Random isotopes in a harmonic honeycomb lattice with second neighbours: the zero-point energy

Atoms of mass 1 on the infinite honeycomb lattice with second neighbours (short bonds to first and long bonds to second neighbours) have one displacement x each. A site has 3 short bonds and 6 long bonds. A bond costs ½K(x_i − x_j)², with K = 4 (short) and 1 (long), and each site has a tether 4x². Independently, with probability 1/5, each atom has its mass multiplied by 3.
Bound the quantum ground-state energy per atom, e, with ħ = 1.

Bounds and ranges, including those in percent, are rounded outwards (lower ends down, upper ends up). Gaps and other percentages come from the printed bounds.

Let ξ = 1 or 1/3 be the factor on an atom's inverse mass, so that ξ_k = ⟨ξᵏ⟩ = 13/15, 37/45, 109/135, 65/81. With D the force-constant matrix in mass-weighted coordinates, e = ½ tr √D per atom. This is 2.518920 to 2.518921 if every ξ = 1, and 1.454299 to 1.454300 if every ξ = 1/3. It is jointly concave in the ξ's and, as a trace norm, jointly convex in their square roots. By Jensen's inequality, the uniform crystal with ξ = 13/15 gives e ≤ 2.3450, and that with ξ = 0.838 ≤ ⟨√ξ⟩² gives e ≥ 2.3058. The latter is also the energy of two pure domains, up to rounding.

At most μ₀ = 1 mode per atom can have ω > 0. The moments μ_k = tr Dᵏ per atom are sums over closed walks on the atoms. Staying has the weight 26/m, and stepping along a bond −K/m. Using one atom j times brings a factor ξ_j:
μ₁ = 26ξ₁ = 338/15
μ₂ = 676ξ₂ + 54ξ₁² = 134186/225
μ₃ = 17576ξ₃ + 4212ξ₁ξ₂ − 300ξ₁³ = 11473072/675
μ₄ = 456976ξ₄ + 146016ξ₁ξ₃ + 73782ξ₂² − 26916ξ₁²ξ₂ + 1752ξ₁⁴ ≈ 503130.2

Now 2e sums ω over the modes, and μ_k sums ω²ᵏ. By Hölder's inequality, e ≤ ½√(μ₀μ₁) ≤ 2.3735 and e ≥ ½√(μ₁³/μ₂) ≥ 2.1900. Polynomials that are nonnegative for ω ≥ 0 and have no odd power beyond ω, summed over the modes, do better:
(ω − 4)²(ω − 5)²(ω² + 18ω + 101) = ω⁶ − 102ω⁴ + 6141ω² − 29160ω + 40400 ≥ 0, so 58320e ≤ 40400μ₀ + 6141μ₁ − 102μ₂ + μ₃, or e ≤ 2.3139.
ω(ω − 4)²(ω − 6)²(31ω³ + 620ω² + 4444ω + 12000) = 31ω⁸ − 3368ω⁶ + 137968ω⁴ − 3200256ω² + 6912000ω ≥ 0, so 13824000e ≥ 3200256μ₁ − 137968μ₂ + 3368μ₃ − 31μ₄, or e ≥ 2.2772.

Such polynomials with n double roots need the moments up to μ_2n, and the best roots are Gauss nodes. The moments are exact, from an expansion in the fluctuations of ξ with the listed number of terms.
n | μ_2n/μ_(2n−1) | terms | e ≥ | e ≤ | gap/upper bound | seconds from n − 1 to n
2 | 29.6 | 1343 | 2.2869 | 2.3107 | 1.0% | 0.006
3 | 30.7 | 14386 | 2.3038 | 2.3070 | 0.14% | 0.02
4 | 31.3 | 137496 | 2.30610 | 2.30667 | 0.025% | 0.3
5 | 31.7 | 1249952 | 2.306503 | 2.306623 | 0.0052% | 4
In all, 2.306503 ≤ e ≤ 2.306623.

The random mixture lies 0.021% to 0.028% above two pure domains, so zero-point motion strictly favours demixing. At other probabilities, with n = 4 or the domains for the lower bound:
probability | μ₁ | μ₂ | e ≥ | e ≤ | excess over domains
0.1 | 364/15 | 662.95 | 2.41250 | 2.41284 | 0.001% to 0.016%
0.25 | 65/3 | 10139/18 | 2.25285 | 2.25356 | 0.003% to 0.036%
0.5 | 52/3 | 3596/9 | 1.98660 (domains) | 1.98768 | at most 0.054%
0.75 | 13 | 1433/6 | 1.72045 (domains) | 1.72128 | at most 0.048%
0.9 | 10.4 | 143.84 | 1.56076 (domains) | 1.56123 | at most 0.031%